A ring of 17 squares around 1/10 of a flux quantum

· · A B C
D E F ○ G
H I ○ ○ J
K ○ ○ L M
N O P Q ·

A flux f = 1/10 threads the hole ○, and the lettered unit squares are field-free, with Neumann walls. Bound the lowest eigenvalue λ₁ of the continuum magnetic Laplacian.

Bounds, including those on the difference between two levels, are rounded outwards (lower ones down, upper ones up). Gaps and that difference come from the printed bounds.

For an upper bound, let ψ have constant modulus, and let its phase change only across the strips from the hole to the outside: B, G, J, K, O and P of length 1; AF, EI, HI, LM and LQ of length 2; DEF of length 3. They cross at right angles in E, F, I and L, and add like resistors, to Σ1/length = 53/6, so λ₁ ≤ (π/5)²/(17×53/6) ≤ 0.00263.

From below, split ψ into its means on the squares and a remainder, which costs at least π². That gives 1/λ₁ ≤ 1/a + 1/π², where a is the lowest level of the squares' graph Laplacian, with the phase π/5 on NO. Less 0.00154, that matrix has these Gaussian pivots:

square | neighbours | diagonal | pivot
A | B F | 1.99846 | 1.998
B | A C | 1.99846 | 1.498
C | B G | 1.99846 | 1.331
D | E H | 1.99846 | 1.998
E | D F I | 2.99846 | 2.498
F | A E | 1.99846 | 0.847
G | C J | 1.99846 | 1.173
H | D I K | 2.99846 | 2.347
I | E H | 1.99846 | 0.676
J | G M | 1.99846 | 1.120
K | H N | 1.99846 | 1.103
L | M Q | 1.99846 | 1.998
M | J L | 1.99846 | 0.593
N | K O | 1.99846 | 1.074
O | N P | 1.99846 | 1.068
P | O Q | 1.99846 | 1.062
Q | L P | 1.99846 | 0.00012

All 17 are positive, so a > 0.00154 and λ₁ ≥ 0.00153. On Crouzeix–Raviart triangles of diameter h:

h | edges | Liu's bound | linear Ritz | gap/Ritz | time
1 | 118 | 0.00178 | 0.00227 | 22% | 20 ms
1/2 | 440 | 0.00189 | 0.00209 | 9.6% | 40 ms
1/4 | 1696 | 0.001944 | 0.002022 | 3.9% | 70 ms
1/8 | 6656 | 0.001965 | 0.001997 | 1.6% | 0.3 s

Given Liu's bound on a higher level, Lehmann–Goerisch with quartic elements encloses two.

f | graph bound | given | λ₁ | λ₂ | strips' bound
1/10 | 0.00153 | λ₃ ≥ 0.247 | 0.001980 to 0.001981 | 0.1539 to 0.1540 | 6π²/22525 ≤ 0.00263
1/5 | 0.00616 | λ₃ ≥ 0.286 | 0.007906 to 0.007907 | 0.1249 to 0.1250 | 24π²/22525 ≤ 0.0106
3/10 | 0.0137 | λ₃ ≥ 0.33 | 0.01771 to 0.01772 | 0.09705 to 0.09707 | 54π²/22525 ≤ 0.0237
2/5 | 0.0242 | λ₃ ≥ 0.375 | 0.03112 to 0.03113 | 0.07246 to 0.07247 | 96π²/22525 ≤ 0.0421
9/20 | 0.0301 | λ₃ ≥ 0.395 | 0.03865 to 0.03866 | 0.06211 to 0.06212 | 243π²/45050 ≤ 0.0533
1/2 | 0.0339 | λ₃ ≥ 0.405 | 0.04352 to 0.04353 | 0.05629 to 0.05631 | 6π²/901 ≤ 0.0658

At f = 1/2 they avoid crossing by 0.0127 to 0.0128, and the lower quartic state has these probabilities, in percent and uncertified:

   ·    ·  8.7  6.4  4.3
11.4 11.0 10.0    ○  2.4
10.7 11.1    ○    ○  0.6
 8.8    ○    ○  0.2 <0.1
 6.8  4.6  2.2  0.8    ·